Three proposed lower bounds for three attracting masses, 1, 5 and 9

In the 3D continuum (ħ = 1), three particles with masses 1, 5 and 9 have
H = p₁²/2 + p₂²/10 + p₃²/18 − 2/r₁₂ − 3/r₁₃ − 3/r₂₃.
E is the bottom of the spectrum at zero total momentum.
Test these claims.
(a) Give the pairs 2/5, 2/3 and 14/15 of their own relative kinetic energy, which divides their ground states by those numbers: E ≥ −(5/3)/(2/5) − 4.05/(2/3) − (405/28)/(14/15).
(b) With reduced masses 5/6, 0.9 and 45/14, no pair can lie below its own ground state, so E ≥ −5/3 − 4.05 − 405/28.
(c) Replace each −g/r by its tangent in r², −3g/(2d) + gr²/(2d³), with g/d³ = 4mᵢmⱼ. All six modes then have frequency √60, so E ≥ 3√60 − 1.5·(80^(1/3) + 324^(1/3) + 1620^(1/3)).

Final and intermediate bounds are rounded outwards (lower ones down, upper ones up) unless marked otherwise, with their coefficients rounded in the safe direction. Gaps come from the printed bounds.

1. A trial state. Any state's mean energy bounds E from above. Put r₁₂ = x + y, r₁₃ = x + z, r₂₃ = y + z, with volume r₁₂r₁₃r₂₃ dx dy dz. For the weight exp(−αx − βy − γz), let Π = αβγ. In units of 1/Π³, the overlap (the integral of 1) is 2(α + β + γ)(αβ + αγ + βγ) − 4Π, and the integral of 1/r₁₂ is 2α²β² + (α + β + γ)Π. By parts, ψ = e^(−F) has ⟨p²⟩ = ⟨∇²F⟩/2. Take ψ = exp(−r₁₂/2 − r₁₃ − 7r₂₃/2).
ψ² has (α, β, γ) = (3, 8, 9), Π = 216 and overlap 2·20·123 − 4·216 = 4056. 1/r₁₂ gives 2·24² + 4320 = 5472, 1/r₁₃ gives 2·27² + 4320 = 5778 and 1/r₂₃ gives 2·72² + 4320 = 14688.
Then p₁² gives (1/2)·5472 + 5778 = 8514, p₂² gives (1/2)·5472 + (7/2)·14688 = 54144 and p₃² gives 5778 + (7/2)·14688 = 57186. The kinetic energy is (1/2)·8514 + 0.1·54144 + (1/18)·57186 = 12848.4 and the net attraction is 2·5472 + 3·5778 + 3·14688 = 72342.
Multiplying the exponents by λ gives ⟨H⟩ ≤ 3.1678λ² − 17.835λ. At λ ≈ 2.815, E ≤ −17.835²/(4·3.1678) ≤ −25.10.

2. A bound that holds. Each of these momenta is conjugate to its pair's separation, and is squared using p₁ + p₂ + p₃ = 0:
k₁₂ = 0.9p₁ − p₂/10, k₁₂² = 0.9p₁² + p₂²/10 − 0.09p₃²
k₁₃ = 0.93p₁ − 0.07p₃, k₁₃² = 0.93p₁² − 0.0651p₂² + 0.07p₃²
k₂₃ = 2p₂/3 − p₃/3, k₂₃² = −2p₁²/9 + 2p₂²/3 + p₃²/3
The kinetic energy is at least 0.224k₁₂² + 0.356k₁₃² + 0.151k₂₃², term by term:
p₁²: 0.9·0.224 + 0.93·0.356 − (2/9)·0.151 ≤ 1/2
p₂²: 0.1·0.224 − 0.0651·0.356 + (2/3)·0.151 ≤ 0.1
p₃²: −0.09·0.224 + 0.07·0.356 + (1/3)·0.151 ≤ 1/18
As ak² − g/r ≥ −g²/(4a), E ≥ −(4/0.224 + 9/0.356 + 9/0.151)/4 ≥ −25.69.

3. The claims.
(a) comes to −25.74 (rounded down), and is sound. At zero total momentum the pairs' kinetic energies add up to the total with the weights (mᵢ + mⱼ)/15, which are 2/5, 2/3 and 14/15.
(b) comes to −20.19 (rounded down), and is false: the trial state lies at least 4.91 below it. At zero total momentum the pairs' kinetic energies add up to the total only with the weights (mᵢ + mⱼ)/15, which are 2/5, 2/3 and 14/15.
(c) comes to −11.15 (rounded down), and is false: the trial state lies at least 13.95 below it. −1/r is concave in r², so its tangents lie above it, and the number is an upper bound.

Result: −25.69 ≤ E ≤ −25.10. Relative to the trial state's total binding, 25.10, the gaps are 2.4% (shared kinetic energy) and 2.5% (claim (a)).